Counting the levels of a sum of two powers

In the continuum in three dimensions, H = −∇² + V(r) (ħ = 1, mass ½), with V(r) = r^(1/3) − 15/r. For E = 0.7, −0.5 and −3, limit the number N(ℓ) of levels below E with angular momentum ℓ, and the total Σ(2ℓ + 1)N(ℓ).

Limits and their constants are rounded outwards to the digits shown (lower ones down, upper ones up), before being turned into whole counts. The tables' limits and the percentages come from the printed numbers.

In t = ln r, N(ℓ) counts the levels of −d²/dt² − q below −λ², where λ = ℓ + ½ and q = r²(E − V). At E = 0.7, q = 15r + 0.7r² − r^(7/3), which peaks at r ≈ 5.5 and vanishes at 10.2. As q ≤ 50.28 ≤ 7.5², only ℓ ≤ 6 can count (Hardy). Each nodal interval needs its own share of ∫q₊^p dt, where q₊ = max(q, 0) (Bargmann for p = 1, otherwise Glaser–Martin–Grosse–Thirring):
∫q₊ dt ≈ 92.715, times 1/2, gives N ≤ 46.36/λ
∫q₊² dt ≈ 3071.0, times 3/16, gives N ≤ 575.9/λ³
∫q₊⁴ dt ≈ 5288400, times 945/8192, gives N ≤ 610100/λ⁷
∫√q₊ dt ≈ 20.904, times 2/π, gives N ≤ 13.31, as V is monotonic (Calogero–Cohn)
Solvable wells in t, with y ∝ r^b, give both limits. Morse's c + A(2y − y²) has ⌈(√A − √(λ² − c))/|b| − ½⌉ levels. A negative count means none. Interval arithmetic proves:
(a) Aimed at ℓ = 0, y = (r/5.5)^(5/4) allows q ≥ 50(2y − y²), so N ≥ ⌈5.156 − 4λ/5⌉.
(b) Aimed at ℓ = 0, y = r/5.5 allows q ≤ 51(2y − y²), so N ≤ ⌈6.642 − λ⌉.
The table has the three integral limits that depend on λ, which are to be rounded down, and the lettered ones, which are to be rounded up. Then come the range that all the limits prove, Calogero and Cohn's included, and the true N from a validated node count.
ℓ | p=1 | p=2 | p=4 | (a) | (b) | proved | N
0 | 92.8 | 4610 | 78100000 | 4.75 | 6.15 | 5–7 | 6
1 | 30.91 | 171 | 35800 | 3.95 | 5.15 | 4–6 | 5
2 | 18.6 | 36.9 | 1000 | 3.15 | 4.15 | 4–5 | 4
3 | 13.3 | 13.5 | 94.9 | 2.35 | 3.15 | 3–4 | 3
4 | 10.4 | 6.32 | 16.4 | 1.55 | 2.15 | 2–3 | 2
5 | 8.43 | 3.47 | 4.01 | 0.75 | 1.15 | 1–2 | 1
6 | 7.14 | 2.10 | 1.25 | −0.05 | 0.15 | 0–1 | 1
The total, 104, is bracketed by 5 + 12 + 20 + 21 + 18 + 11 = 87 and 7 + 18 + 25 + 28 + 27 + 22 + 13 = 140. For ℓ ≤ 6, Bargmann alone allows 632, and all the integrals 308. Numerically, as λ rises from ½, N drops at λ ≈ 1.17, 2.21, 3.27, 4.34, 5.43 and 6.54. These have Σλ ≈ 22.96 and Σλ³ ≈ 568.9, which are 50% and 99% of their Lieb–Thirring limits, 46.36 and 575.9.

At E = −0.5, q = 15r − 0.5r² − r^(7/3), which peaks at r ≈ 3.3 and vanishes at 6.37. As q ≤ 27.85 ≤ 5.5², only ℓ ≤ 4 can count. The integrals are about 53.169, 979.88, 518820 and 15.992, so N ≤ 26.59/λ, 183.8/λ³, 59850/λ⁷ and 10.19.
(a) Aimed at ℓ = 0, y = (r/3.3)^(5/4) allows q ≥ 27(2y − y²), so N ≥ ⌈3.656 − 4λ/5⌉.
(b) Aimed at ℓ = 0, y = r/3.3 allows q ≤ 28(2y − y²), so N ≤ ⌈4.792 − λ⌉.
ℓ | p=1 | p=2 | p=4 | (a) | (b) | proved | N
0 | 53.2 | 1480 | 7670000 | 3.25 | 4.30 | 4–5 | 5
1 | 17.8 | 54.5 | 3510 | 2.45 | 3.30 | 3–4 | 4
2 | 10.7 | 11.8 | 98.1 | 1.65 | 2.30 | 2–3 | 3
3 | 7.60 | 4.29 | 9.31 | 0.85 | 1.30 | 1–2 | 2
4 | 5.91 | 2.02 | 1.61 | 0.05 | 0.30 | 1 | 1
The total, 55, is bracketed by 4 + 9 + 10 + 7 + 9 = 39 and 5 + 12 + 15 + 14 + 9 = 55.

At E = −3, q = 15r − 3r² − r^(7/3), which peaks at r ≈ 1.7 and vanishes at 3.34. As q ≤ 13.39 ≤ 4.5², only ℓ ≤ 3 can count. The integrals are about 26.22004, 233.12, 28564 and 11.312, so N ≤ 13.12/λ, 43.71/λ³, 3296/λ⁷ and 7.21.
(a) Aimed at ℓ = 2, y = (r/1.7)^(5/4) allows q ≥ −0.62 + 14(2y − y²), so N ≥ ⌈2.493 − 4√(λ² + 0.62)/5⌉.
(b) Aimed at ℓ = 0, y = (r/1.8)^(5/4) allows q ≥ 13(2y − y²), so N ≥ ⌈2.384 − 4λ/5⌉.
(c) Aimed at ℓ = 0, y = r/1.7 allows q ≤ 14(2y − y²), so N ≤ ⌈3.242 − λ⌉.
ℓ | p=1 | p=2 | p=4 | (a) | (b) | (c) | proved | N
0 | 26.3 | 350 | 422000 | 1.74 | 1.98 | 2.75 | 2–3 | 3
1 | 8.75 | 12.96 | 193 | 1.13 | 1.18 | 1.75 | 2 | 2
2 | 5.25 | 2.80 | 5.41 | 0.39 | 0.38 | 0.75 | 1 | 1
3 | 3.75 | 1.02 | 0.52 | −0.38 | −0.42 | −0.25 | 0 | 0
The total, 14, is bracketed by 2 + 6 + 5 = 13 and 3 + 6 + 5 = 14.